Certifying the spin gap of a C₁₂H₁₂ hydrocarbon with one pentagon in the Hubbard model

The molecule is C₁₂H₁₂, with the SMILES C=CC(=C)C(=C)C=C1C=CC=C1. Its 12 carbons, numbered in that order, have one π orbital each, and the 12 bonds are 1–2–3–4, 5–6, 7–8–9–10–11–12, 3–5, 5–7 and 8–12. The Hamiltonian is H = −t Σ hᵢⱼ + U Σ nᵢ↑nᵢ↓, where hᵢⱼ = Σσ (c†ᵢσ cⱼσ + h.c.) hops along a bond. Here t = 1 and U = 1, so energies are in units of t.

For 12 π electrons in this finite lattice model, E(S) is the lowest energy with total spin S. Which spin lies lowest, and by how much?

Bounds are rounded outwards (lower ones down, upper ones up). Gaps and percentages come from the rounded numbers.

The Hückel levels are −2.234, −1.962, −1.287, −0.821, −0.618, −0.528, 0.161, 0.571, 1.150, 1.618, 1.786 and 2.165, so 12 free electrons close a shell below a gap of 0.689. Atom by atom, the frontier orbitals are (0.44, 0.23, −0.32, −0.61, 0.20, 0.39, 0.04, −0.18, −0.07, 0.15, 0.15, −0.07) at −0.528 and (0.02, −0.003, −0.02, 0.10, −0.10, 0.60, −0.57, 0.19, 0.27, −0.23, −0.23, 0.27) at 0.161. The odd ring on atoms 8, 9, 10, 11 and 12 puts the graph outside Lieb's theorem. The table has the first four of the seven possible spins.

S | multiplets | free electrons | E(S) ≤ (Lanczos vector)
0 | 226,512 | −14.90 | −12.110
1 | 382,239 | −14.21 | −11.509
2 | 196,625 | −13.02 | −10.651
3 | 44,044 | −11.05 | −9.007

The trial states suggest Δ = E(1) − E(0) ≈ 0.601, but a positive lower bound on Δ needs a lower bound on E(1) above −12.110. We minimize ⟨H⟩ over moments for which ⟨A†B⟩ is a positive semidefinite matrix, and verify the dual solution in interval arithmetic. The sector enters as ⟨A†Z⟩ = 0 for Z = Σnᵢ − 12 and the total Sᶻ − S and S⁺, which annihilate a multiplet's top state. Moments are averaged over the symmetry (9↔12, 10↔11). Rung 0 draws A and B from 1, cᵢσ, nᵢ, nᵢ↑nᵢ↓, cᵢ↑cᵢ↓ and the spins Sᵢ, and each later rung adds a family, all together with adjoints, spin-rotated images and i ↔ j.

rung | added | moments | seconds | E(0) ≥ | E(1) ≥ | Δ ≥ | Δ ≤
0 | – | 354 and 648 | 0.7 | −14.674 | −14.101 | −1.991 | 3.165
1 | nᵢ↓cᵢ↑ on the 12 atoms | 496 and 932 | 1.2 | −12.306 | −11.840 | 0.270 | 0.797
2 | Sᶻᵢcⱼ↑ + S⁻ᵢcⱼ↓ on the 12 bonds | 985 and 1944 | 7.0 | −12.185 | −11.678 | 0.432 | 0.676
3 | Sᶻᵢcₖ↑ + S⁻ᵢcₖ↓ on the 15 pairs i, k two bonds apart | 1958 and 4087 | 42 | −12.142 | −11.623 | 0.487 | 0.633

Rung 1 is the first to prove Δ > 0, and the last bracket is 24% as wide as the expected gap. For the other spins, rung 1 without the condition on S⁺ gives E(S) ≥ −10.849 for all S ≥ 2. So the ground state is a singlet, and these bounds put every other spin at least 0.487 higher. The differences of each rung's two lower bounds, 0.466, 0.507 and 0.519 from rung 1 on, are only estimates. At rung 2, a rotation-invariant mixture with only ⟨S²⟩ ≥ 2 has 985 moments and gives E(1) ≥ −12.185, a loss of 0.507. Keeping Sᶻ = 1 but dropping the condition on S⁺ gives −11.678, with no loss at these digits.

Some uncertified moments at rung 3, beside the symmetry-averaged trial states', are:

moment | S = 0, optimum | S = 0, trial | S = 1, optimum | S = 1, trial
⟨Sᶻ₁⟩ | 0.000 | 0.000 | 0.049 | 0.003
⟨Sᶻ₂⟩ | 0.000 | 0.000 | 0.008 | −0.002
⟨Sᶻ₃⟩ | 0.000 | 0.000 | 0.020 | 0.005
⟨Sᶻ₄⟩ | 0.000 | 0.000 | 0.127 | −0.015
⟨Sᶻ₅⟩ | 0.000 | 0.000 | 0.005 | −0.028
⟨Sᶻ₆⟩ | 0.000 | 0.000 | 0.251 | 0.210
⟨Sᶻ₇⟩ | 0.000 | 0.000 | 0.143 | 0.191
⟨Sᶻ₈⟩ | 0.000 | 0.000 | 0.021 | −0.021
⟨h₁₂⟩ | 1.760 | 1.766 | 1.663 | 1.766
⟨h₂₃⟩ | 0.825 | 0.817 | 0.910 | 0.817
⟨h₃₄⟩ | 1.608 | 1.623 | 1.387 | 1.626
⟨h₃₅⟩ | 0.741 | 0.727 | 0.844 | 0.723
⟨h₅₆⟩ | 1.511 | 1.532 | 1.236 | 1.398
⟨h₅₇⟩ | 0.968 | 0.956 | 1.103 | 1.099
⟨h₇₈⟩ | 1.349 | 1.360 | 1.103 | 1.049
⟨h₈₉⟩ | 0.910 | 0.904 | 1.018 | 1.083
electrons per orbital at −0.821 | 1.966 | 1.968 | 1.945 | 1.975
electrons per orbital at −0.618 | 1.962 | 1.977 | 1.541 | 1.002
electrons per orbital at −0.528 | 1.929 | 1.951 | 1.476 | 1.956
electrons per orbital at 0.161 | 0.083 | 0.048 | 0.885 | 0.999

For other values of U the first rungs give these lower bounds on Δ.

U | E(0) ≤ | E(1) ≤ | difference | rung 1 | rung 2
2 | −9.834 | −9.379 | 0.455 | −0.253 | 0.128
4 | −6.708 | −6.432 | 0.276 | −0.869 | −0.233
8 | −3.830 | −3.681 | 0.149 | −0.972 | −0.318
16 | −1.994 | −1.917 | 0.077 | −0.649 | −0.199